Seven protons and eight neutrons in the 0g9/2 shell with a schematic force: bounds on the lowest I = 5/2, T = 1/2 level

Seven protons and eight neutrons occupy one j = 9/2 orbit, a finite basis of 20 states. In MeV,
H = n₀ + 2 n₁ − 3 n₂ + n₃ + n₄ + n₅ − 3 n₆ − 2 n₇ + 2 n₈ − 2 n₉,
where n_J counts the pairs of angular momentum J = 0, …, 9 (isospin 1 for even J, 0 for odd). Bound E, the lowest of the 14 levels with total spin I = 5/2 and isospin T = 1/2.

After allowing for any numerical error, bounds are rounded outwards (lower ones down, upper ones up). Gaps and percentages come from the printed numbers.

⟨H⟩ depends only on the mean n_J ≥ 0, so minimizing it under any conditions that every state obeys bounds E from below. There are 15·14/2 = 105 pairs, so E ≥ 105·(−3) = −315. Written as a sum over pairs, T² fixes Y = n₀ + n₂ + n₄ + n₆ + n₈ at T(T + 1)/2 + 3·15·13/8 = 147/2. Likewise I² fixes X = 2 n₁ + 6 n₂ + 12 n₃ + 20 n₄ + 30 n₅ + 42 n₆ + 56 n₇ + 72 n₈ + 90 n₉ at I(I + 1) + 15·13·j(j + 1) = 35/4 + 19305/4 = 4835. These sum rules give −283.50, at n₂ = 4/9, n₆ ≈ 73.06 and n₇ = 63/2.

The square of the rank-k multipole operator (k = 2, …, 9) can't be negative. Recoupled into pairs, it is G_k = 15 + 2 Σ R_k(J) n_J ≥ 0, with R_k(J) = −10(−1)^J{9/2 9/2 J; 9/2 9/2 k} (a 6j symbol). The isovector one (k ≥ 1) is G′_k = 45 + 2 (Σ_(J even) − 3 Σ_(J odd)) R_k(J) n_J ≥ 0. The five holes form pairs too. In a channel of w = 2J + 1 (singlet) or 3(2J + 1) (triplet) states, reordering the operators counts h_J = n_J + w(1 − 2·15/20) ≥ 0 of them, so n₀ ≥ 3/2, n₁ ≥ 3/2, n₂ ≥ 15/2, n₃ ≥ 7/2, n₄ ≥ 27/2, n₅ ≥ 11/2, n₆ ≥ 39/2, n₇ ≥ 15/2, n₈ ≥ 51/2 and n₉ ≥ 19/2. The SO(5) quasi-spin Casimir gives n₀ = [(15 − v)(11 − v)/4 + t(t + 1) − 3/4]/10 at seniority v and reduced isospin t. State counting allows (v, t) = (3, 3/2), (3, 1/2) and (5, 1/2), with n₀ = 27/10, 12/5 and 3/2, so n₀ ≤ 27/10.

Of these 28 inequalities the minimum violates 15. Each step imposes the violated one that raises the bound most. Only the closest runners-up are named, and bounds come from the unrounded minima.
1. Imposing n₈ ≥ 51/2 gives E ≥ −156.00, at n₂ = 781/36, n₆ = 947/36, n₇ = 63/2 and n₈ = 51/2. In its place, n₄ ≥ 27/2 would give −229.50, G₆ (which was −29) would give −229.68 and G′₆ (which was −72) would give −252.59.
2. Imposing n₄ ≥ 27/2 gives E ≥ −102.00, at n₂ = 121/9, n₄ = 27/2, n₆ = 379/18, n₇ = 63/2 and n₈ = 51/2. In its place, G₃ (which was −32) would give −115.10, G₆ (which was −15) would give −136.28 and n₅ ≥ 11/2 would give −139.50.
3. G₃ = 15 − (6006 n₀ + 4550 n₁ + 2093 n₂ − 555 n₃ − 2429 n₄ − 2709 n₅ − 1120 n₆ + 1568 n₇ + 2940 n₈ − 1764 n₉)/3003 is −17.0 there. Imposing G₃ ≥ 0 gives E ≥ −82.14, at n₂ ≈ 32.16, n₄ = 27/2, n₅ ≈ 6.62, n₆ ≈ 2.34, n₈ = 51/2 and n₉ ≈ 24.88. In its place, n₅ ≥ 11/2 would give −85.50.
4. Imposing n₀ ≥ 3/2 gives E ≥ −73.73, at n₀ = 3/2, n₂ ≈ 29.07, n₄ = 27/2, n₅ = 297/40, n₆ = 283/72, n₈ = 51/2 and n₉ = 963/40. In its place, n₁ ≥ 3/2 would give −77.24.
5. Imposing n₁ ≥ 3/2 gives E ≥ −68.83, at n₀ = 3/2, n₁ = 3/2, n₂ ≈ 26.01, n₄ = 27/2, n₅ ≈ 7.06, n₆ = 503/72, n₈ = 51/2 and n₉ ≈ 22.94. In its place, G₉ (which was −23) would give −70.83.
6. G₉ = 15 − (92378 n₀ − 75582 n₁ + 50388 n₂ − 27132 n₃ + 11628 n₄ − 3876 n₅ + 969 n₆ − 171 n₇ + 19 n₈ − n₉)/46189 is −16.9 there. Imposing G₉ ≥ 0 gives E ≥ −66.66, at n₀ = 3/2, n₁ = 3/2, n₂ ≈ 10.34, n₄ = 27/2, n₅ ≈ 7.78, n₆ ≈ 22.66, n₇ ≈ 15.32, n₈ = 51/2 and n₉ ≈ 6.90. In its place, G′₁ (which was −86) would give −66.78.
7. Imposing n₃ ≥ 7/2 gives E ≥ −66.29, at n₀ = 3/2, n₁ = 3/2, n₂ ≈ 11.98, n₃ = 7/2, n₄ = 27/2, n₅ ≈ 4.41, n₆ ≈ 21.02, n₇ ≈ 11.51, n₈ = 51/2 and n₉ ≈ 10.59. In its place, G′₆ (which was −9.4) would give −66.38.
8. Imposing n₅ ≥ 11/2 gives E ≥ −63.00, at n₀ = 3/2, n₁ = 3/2, n₂ ≈ 12.06, n₃ = 7/2, n₄ = 27/2, n₅ = 11/2, n₆ ≈ 20.94, n₇ ≈ 9.49, n₈ = 51/2 and n₉ ≈ 11.51. In its place, G′₁ (which was −4.4) would give −66.18.
9. G′₁ = 45 − (198 n₀ − 570 n₁ + 174 n₂ − 450 n₃ + 118 n₄ − 234 n₅ + 30 n₆ + 78 n₇ − 90 n₈ + 486 n₉)/99 is −4.9 there. Imposing G′₁ ≥ 0 gains nothing, but moves the minimum to n₀ = 3/2, n₁ = 3/2, n₂ ≈ 11.22, n₃ = 7/2, n₄ = 27/2, n₅ = 11/2, n₆ ≈ 21.78, n₇ ≈ 10.38, n₈ = 51/2 and n₉ ≈ 10.62.
Now all 28 hold, and G₃ and G₉ are no longer tight. The linear program's multipliers give a certificate, in which no term after the first is negative in this sector. Using Σ n_J = 105,
H = −63 + 5 h₈ + 4 h₄ + 4 h₀ + 4 h₁ + 3 h₃ + 3 h₅ − (Y − 147/2) ≥ −63.
Leaving out one group at a time, the linear program falls to −84.61 without the hole pairs, and can spare seniority, the G′_k, the even-rank G_k or the odd-rank G_k.

Trial states in this sector bound E from above. One of greatest G₂, with n_J ≈ 1.91, 2.01, 9.85, 4.24, 14.96, 5.74, 19.81, 8.24, 26.97, 11.27, gives E ≤ −43.19. The best I = 5/2, T = 1/2 vector in 330 determinants (0.1 s), with n_J ≈ 1.70, 1.76, 9.43, 3.93, 14.34, 6.06, 22.45, 8.90, 25.59, 10.84, gives E ≤ −54.35. The best vector's excess of 8.65 MeV over −63.00 comes from the certificate's terms (multiplier times value in the unrounded state), led by 4·0.837 for h₄ (39%), 3·0.564 for h₅ (20%), 3·0.434 for h₃ (15%), 4·0.263 for h₁ (12%) and 4·0.201 for h₀ (9%).

For O of the form a†a†a† (T1) or a†a†a (T2), the three-body terms of O†O + OO† ≥ 0 cancel, which leaves 49 matrix conditions on the n_J, of size ≤ 10. Another minimum of the linear program violates eleven, above all T2 at rank 7/2 and isospin 1/2. With all 49, a minimum (uncertified) has n_J ≈ 1.77, 1.69, 9.76, 3.60, 13.50, 5.70, 22.97, 10.50, 25.50, 10.00.
conditions | E ≥ | gap | time
sum rules | −283.50 | 1787% | <1 ms
linear program | −63.00 | 67% | 3 ms
+ T1 | −63.00 | 67% | 30 ms
+ T2 | −60.23 | 46% | 80 ms
Gaps to the upper bound are shares of the 12.82 MeV of binding below −41.53, the mean energy of all T = 1/2 states. So −60.23 ≤ E ≤ −54.35 MeV, with the lower bound from the T2 row, whose own certificate isn't printed.

Adding ⟨H⟩ ≤ −54.35 and extremizing each n_J encloses its mean in the true lowest state.
J | linear program | + T1, T2
0 | 1.50 to 2.70 | 1.50 to 2.70
1 | 1.50 to 3.64 | 1.50 to 3.29
2 | 7.50 to 12.26 | 7.50 to 10.99
3 | 3.50 to 6.07 | 3.50 to 5.29
4 | 13.50 to 15.67 | 13.50 to 15.61
5 | 5.50 to 8.39 | 5.50 to 7.95
6 | 19.50 to 25.50 | 20.61 to 25.17
7 | 7.50 to 11.50 | 7.50 to 11.48
8 | 25.50 to 26.98 | 25.50 to 26.57
9 | 9.50 to 12.39 | 9.50 to 11.98